Hydrogen at the focus of a hard spheroid

Let r₁ and r₂ be the distances from z = −2 and z = 2 on the axis. An electron is kept to r₁ + r₂ < 6, with ψ = 0 on the boundary and H = −½∇² − 1/r₂, in atomic units. Enclose E, the lowest level with L_z = 2, in the 3D continuum.

Bounds are rounded outwards (lower ones down, upper ones up), as are the least and greatest ratios before they are added. Gaps come from the printed numbers.

Removing the wall gives E ≥ −1/18. The ball of radius 1 about the nucleus fits inside, so a local-energy bound in it gives E ≤ 14.97. The ball of radius 5 contains the cavity, so a local-energy bound in it gives E ≥ 0.32911.

With ξ, η = (r₁ ± r₂)/4 and ψ = (x + iy)² f(ξ)g(η), 2r₁r₂(H − ε)ψ/ψ = α(ξ) + β(η), where
  αf = (1 − ξ²)f″ − 6ξf′ − (8εξ² + 4ξ)f,
  βg = (η² − 1)g″ + 6ηg′ + (8εη² − 4η)g.
For positive f and g that vanish at the wall, min α + min β ≥ 0 proves E ≥ ε, and max α + max β ≤ 0 proves E ≤ ε, since (H − ε)ψ/ψ then has one sign (Barta). Put ξ = 1 + ½t in f and η = 1 − 2t in g, with derivatives in t from now on. When a quotient's numerator and denominator are expanded in t^j(1 − t)^(n − j), it is a weighted mean of the ratios of their coefficients.

At ε = 2.4:
  αf = −(4t + t²)f″ − (12 + 6t)f′ − (23.2 + 21.2t + 4.8t²)f, and a finite α needs f″(1) = −(18/5)f′(1),
  f = (1 − t)(19 − 19t + 5t²) = 19 − 38t + 24t² − 5t³,
  α = (15.2 − 46t + 75.6t² − 14.8t³ − 24t⁴)/(19 − 19t + 5t²),
  with ratios 15.2/19 ≈ 0.800, 14.8/57 ≈ 0.260, 28.8/62 ≈ 0.465, 59.2/29 ≈ 2.041, 6/5 ≈ 1.200.
  βg = −(t − t²)g″ − (3 − 6t)g′ + (15.2 − 68.8t + 76.8t²)g,
  g = 2 + 9t + 2t² − 24t³ + 20t⁵ − 8t⁶,
  β = (3.4 + 37.2t − 47.2t² − 387.2t³ + 1104.8t⁴ − 155.2t⁵ − 2025.6t⁶ + 2086.4t⁷ − 614.4t⁸)/(2 + 9t + 2t² − 24t³ + 20t⁵ − 8t⁶),
  with ratios 3.4/2 ≈ 1.700, 64.4/25 ≈ 2.576, 308.4/121 ≈ 2.549, 301.2/289 ≈ 1.042, 0.8/365 ≈ 0.002, 940.4/247 ≈ 3.807, 434/87 ≈ 4.989, 57.2/15 ≈ 3.813, 2.2/1 ≈ 2.200.
Since 0.25 + 0.00 > 0, E ≥ 2.4.

At ε = 2.9:
  αf = −(4t + t²)f″ − (12 + 6t)f′ − (27.2 + 25.2t + 5.8t²)f,
  f = (1 − t)(18 − 16t + 2t² + t³) = 18 − 34t + 18t² − t³ − t⁴,
  α = (−81.6 + 17.6t + 88.4t² − 20.8t³ − 36.8t⁴ − 5.8t⁵)/(18 − 16t + 2t² + t³),
  with ratios −81.6/18 ≈ −4.533, −390.4/74 ≈ −5.276, −657.2/118 ≈ −5.569, −466/91 ≈ −5.121, −150.8/34 ≈ −4.435, −39/5 ≈ −7.800.
  βg = −(t − t²)g″ − (3 − 6t)g′ + (19.2 − 84.8t + 92.8t²)g,
  g = 2 + 12t + 12t² − 27t³ − 85t⁴ + 161t⁵ − 90t⁶ + 16t⁷,
  β = (2.4 + 36.8t − 28.6t² + 969.6t³ − 6923.8t⁴ + 20163.6t⁵ − 30216.8t⁶ + 24224t⁷ − 9708.8t⁸ + 1484.8t⁹)/(2 + 12t + 12t² − 27t³ − 85t⁴ + 161t⁵ − 90t⁶ + 16t⁷),
  with ratios 2.4/2 ≈ 1.200, 58.4/30 ≈ 1.947, 352.2/180 ≈ 1.957, 2001.4/561 ≈ 3.568, 656.4/929 ≈ 0.707, 1966/843 ≈ 2.332, 1853/424 ≈ 4.370, 377.4/117 ≈ 3.226, 57.6/17 ≈ 3.388, 3.2/1 ≈ 3.200.
Since −4.43 + 4.38 < 0, E ≤ 2.9.

Polynomials fitted to flatten α and β do better, and are checked exactly. Numerical solutions guide the fits and each ε. The ranges are taken at ε ≈ E, and gaps are relative to the rise 2.71 above the free level.
degree | range of α | range of β | lower | upper | relative gap | seconds
2 | 32 | 9.8 | 1.5 | 5.9 | 1.6 | 0.2
3 | 1.1 | 5.8 | 2.4 | 3.7 | 0.48 | 0.2
4 | 0.70 | 2.1 | 2.53 | 2.83 | 0.11 | 0.2
6 | 0.0044 | 0.22 | 2.642 | 2.664 | 0.0081 | 0.1
8 | 1.6e-5 | 0.014 | 2.6512 | 2.6526 | 5.2e-4 | 0.1
11 | 2.0e-9 | 9.2e-5 | 2.6518848 | 2.6518933 | 3.1e-6 | 0.2
15 | 4.2e-14 | 4.1e-8 | 2.6518890336 | 2.6518890375 | 1.4e-9 | 0.2
α and β approach the separation constants −2.256 and 2.256 (uncertified).

Scaling the wall and both foci together:
focus's z | lower | upper
1.4 | 5.693824 | 5.693825
1.8 | 3.331188 | 3.331189
2 | 2.651889 | 2.651890
2.8 | 1.256456 | 1.256457